Casimir bounds for spins 1 and 3/2 on an open chain of 9

Sites 1, 2, 3, 4, 6, 7, 8, 9 have spin s = 3/2; site 5 has spin s = 1. H = Σ J Sᵢ·Sⱼ over 8 bonds:
J = 4 on 1–2, 2–3, 3–4, 6–7, 7–8, 8–9
J = 1 on 4–5, 5–6
Bound E₀, the lowest of its 196,608 energies, by splitting H into solvable pieces.

Bounds are rounded outwards (lower ones down, upper ones up). Gaps, the slack and its shares come from the printed numbers.

If H is a sum of pieces, E₀ is at least the sum of their lowest eigenvalues. S(A) sums the spins on the sites A, so S(A)² = Σ s(s+1) + 2Σ Sᵢ·Sⱼ. Two such spins of sizes a and b, coupled to c (written a ⊗ b → c), have S(A)·S(B) = [c(c+1) − a(a+1) − b(b+1)]/2. Images are under (1 9)(2 8)(3 7)(4 6).

Minimizing each bond, E₀ ≥ −6×4×(3/2)×(3/2 + 1) − 2×1×(3/2 + 1) = −95. That would need S₂·S(1,3) = −2×3.75 = −7.5, below its minimum −6.

A star is a site with some of its neighbours. A linear program shares the couplings among stars:
  4 S₂·S(1,3) ≥ −4×(3/2)×(3 + 1) = −24; likewise S₈·S(7,9)
  S₄·S(3,5) ≥ −(3/2)×(5/2 + 1) = −5.25; likewise S₆·S(5,7)
  3 S₃·S₄ ≥ −3×(3/2)×(3/2 + 1) = −11.25; likewise S₆·S₇
Pairs in several pieces get their full J: 3 + 1 = 4 on 3–4 (and pairs equivalent by symmetry). So E₀ ≥ −2×24 − 2×5.25 − 2×11.25 = −81.

Any state's mean energy bounds E₀ from above. A collinear state with 2, 4, 6, 8 down satisfies every bond and gives −6×9 − 2×1.5 = −57. In a coupled state Sᵢ acts as gᵢS(A) (projection theorem), with g = 1 at first. Joining A to B adds the energy K times the product S(A)·S(B), where K = Σ J gᵢgⱼ over the bonds between them:
  Align S(1,3) to 3: g = 1/2.
  Align S(2,4) to 3: g = 1/2.
  Align S(7,9) to 3: g = 1/2.
  S(7,9) with S₈, 3 ⊗ 3/2 → 3/2: product (3.75 − 12 − 3.75)/2 = −6, K = 2×4×(1/2) = 4, energy −24; g scales by (12 − 6)/3.75 = 8/5 and −3/5.
  S₅ with S(7,8,9), 1 ⊗ 3/2 → 5/2: product (8.75 − 2 − 3.75)/2 = 1.5, K = 0, energy 0; g scales by (2 + 1.5)/8.75 = 2/5 and 3/5.
  S(5,7,8,9) with S₆, 5/2 ⊗ 3/2 → 1: product (2 − 8.75 − 3.75)/2 = −5.25, K = 1×(2/5) + 4×(12/25) = 2.32, energy −12.18.
  S(1,3) with S(2,4), 3 ⊗ 3 → 0: product (0 − 12 − 12)/2 = −12, K = 3×4×(1/2)×(1/2) = 3, energy −36.
So E₀ ≤ −24 − 12.18 − 36 = −72.18, with S = 1 carried by S(5…9).

method | certified E₀ | relative gap to −75.279
8 bonds | ≥ −95.000 | 26%
+ 7 stars | ≥ −81.000 | 7.6%
+ mixtures of S(A)², S(B)², S(A)·S(B) (0.5 s) | ≥ −81.000 | 7.6%
SDP, ⟨O†O⟩ ≥ 0 for O linear in the spins (20 moments, <0.1 s) | ≥ −95.478 | 27%
SDP, O quadratic (366 moments, 0.3 s) | ≥ −75.613 | 0.44%
collinear | ≤ −57.000 | 24%
coupled | ≤ −72.180 | 4.1%
matrix-product state (33 multiplets kept, S = 1, 0.9 s) | ≤ −75.279 | 0

Uncertified ⟨Sᵢ·Sⱼ⟩, averaged over images, in the matrix-product state (coupled state in brackets): −3.25 (−3.00) on 1–2, −2.61 (−3.00) on 2–3, −3.19 (−2.76) on 3–4, −1.47 (−1.05) on 4–5. The last split's slack, −75.279 + 81 = 5.721, divides among its pieces by how far their means in that state (from unrounded correlations) exceed their minima:
piece | mean | minimum | share with images
3 S₃·S₄ | −9.58 | −11.25 | 58%
4 S₂·S(1,3) | −23.40 | −24 | 21%
S₄·S(3,5) | −4.66 | −5.25 | 21%